Closed-form bounds for a C₂₂H₁₆ hydrocarbon with four hexagons in the Hubbard model

The molecule is C₂₂H₁₆, with the SMILES C=Cc1ccc2c(ccc3cc4cccc(C=C)c4cc32)c1. Its 22 carbons, numbered in that order, have one π orbital each, and the 25 bonds are 1–2–…–18, 19–20–21, 3–22, 6–21, 7–22, 10–21, 12–19 and 16–19. The Hamiltonian is H = −t Σ hᵢⱼ + U Σ nᵢ↑nᵢ↓, where hᵢⱼ = Σσ (c†ᵢσ cⱼσ + h.c.) hops along a bond. Here t = 1 and U = 8, so energies are in units of t.

We bracket E₀, the lowest energy of this finite lattice model with 22 π electrons, from the bond graph and its spectrum. Working figures are rounded, while bounds come from interval arithmetic.

Bounds are rounded outwards (lower ones down, upper ones up), and working figures to the nearest. Gaps and percentages come from the printed bounds, and a percentage after “at least” is rounded down.

The graph is bipartite, with the 11 atoms 1, 3, 5, 7, 9, 11, 13, 15, 17, 19 and 21 on one sublattice and 11 on the other, so by Lieb's theorem the ground state has spin 0. Its adjacency matrix A has no zero eigenvalues, and the eigenvalues are ±x, where y = x² solves y¹¹ − 25y¹⁰ + 264y⁹ − … − 49 = 0. So x = 2.5082, 2.2597, 1.9238, 1.5929, 1.4735, 1.3598, 1.1291, 1, 0.7364, 0.6065 and 0.3989. Dropping the repulsion gives E₀ ≥ −2Σx ≥ −29.978.

Langer and Mattis's bound splits H − 44 by spin, into two copies of Tσ + 2Σsᵢ(nᵢσ − ½), where Tσ is one spin's hopping and sᵢ = 2nᵢ,−σ − 1 = ±1 is conserved. With s the diagonal matrix of those signs, each is at least −½tr√(A² + 4 − 2(As + sA)). Changing sign on one sublattice reverses only the last term, so by concavity it can be dropped:
E₀ ≥ 44 − tr√(A² + 4) ≈ 44 − 2(3.2080 + 3.0177 + 2.7751 + 2.5568 + 2.4842 + 2.4185 + 2.2967 + 2.2361 + 2.1313 + 2.0899 + 2.0394) = −10.5074, and the certified bound is E₀ ≥ −10.508.

Counting closed walks avoids the eigenvalues. From tr A² = 50, Jensen's inequality gives E₀ ≥ 44 − 22√(25/11 + 4) ≥ −11.100. The graph has 25 bonds, 36 two-bond paths, 52 three-bond paths, eight three-armed stars and four 6-cycles, so tr A⁴ = 2×25 + 4×36 = 194 and tr A⁶ = 2×25 + 12×36 + 6×52 + 12×8 + 12×4 = 938. The Gauss rule with these moments of y = x² has nodes at the roots of 221y² − 1367y + 1158, 1.0130 and 5.1725, with weights 15.3372 and 6.6628. It can only overestimate √(y + 4), whose fourth derivative is negative, so E₀ ≥ −10.519, which recovers 98% of the 0.592 that Jensen lost.

For upper bounds, let the two spins fill the negative levels of −A with opposite staggered potentials ±Δ. At Δ = 3.7, with ω = √(x² + Δ²), each eigenvalue ±x contributes −x²/ω to the hopping energy and Δ/ω to the total staggered moment.

x | eigenvalues | ω | x²/ω | Δ/ω
2.5082 | 2 | 4.4700 | 1.4074 | 0.8277
2.2597 | 2 | 4.3355 | 1.1778 | 0.8534
1.9238 | 2 | 4.1703 | 0.8875 | 0.8872
1.5929 | 2 | 4.0283 | 0.6299 | 0.9185
1.4735 | 2 | 3.9826 | 0.5452 | 0.9290
1.3598 | 2 | 3.9420 | 0.4691 | 0.9386
1.1291 | 2 | 3.8684 | 0.3296 | 0.9565
1.0000 | 2 | 3.8328 | 0.2609 | 0.9654
0.7364 | 2 | 3.7726 | 0.1437 | 0.9808
0.6065 | 2 | 3.7494 | 0.0981 | 0.9868
0.3989 | 2 | 3.7214 | 0.0428 | 0.9942

The hopping energy is −11.9840, and the moment per atom is m = 0.93074. Each atom's double occupancy is (1 − mᵢ²)/4, and uneven moments only lower the total, so this spin-density wave's repulsion is at most 44(1 − m²) ≈ 5.8838, and E₀ ≤ −6.100. A self-consistent unrestricted determinant reaches −6.114, with |n↑ − n↓| = 0.97 (1, 18), 0.94 (2, 4, 5, 8, 9, 11, 13, 14, 15, 17, 20, 22) and 0.91 (3, 6, 7, 10, 12, 16, 19, 21) on the atoms in brackets.

A product of singlets puts the six-electron ground state on the hexagons {3, 4, 5, 6, 7, 22} and {10, 11, 12, 19, 20, 21} (at most −2.0481 each) and the two-electron one on 1–2, 8–9, 13–14, 15–16 and 17–18 (4 − √20 = −0.4721 each). The other eight bonds average to zero, so E₀ ≤ −6.456.

With the product of singlets, −10.508 ≤ E₀ ≤ −6.456, a gap of 63% of that state's binding energy from separate atoms. A matrix-product state of bond dimension 200 reaches −7.929, so at least 36% of that gap is on the upper side. Redoing the closed-form constructions at other U, with Δ retuned (to 0, the free determinant, for U ≤ 2), gives:

U | E₀ ≥ | ≤ spin-density wave | ≤ product of singlets | gap to the best of these
0.5 | −27.395 | −27.227 | −23.378 | 0.62%
1 | −25.131 | −24.477 | −21.009 | 2.7%
2 | −21.406 | −18.977 | −16.999 | 13%
4 | −16.199 | −11.446 | −11.479 | 41%
16 | −5.919 | −3.105 | −3.351 | 77%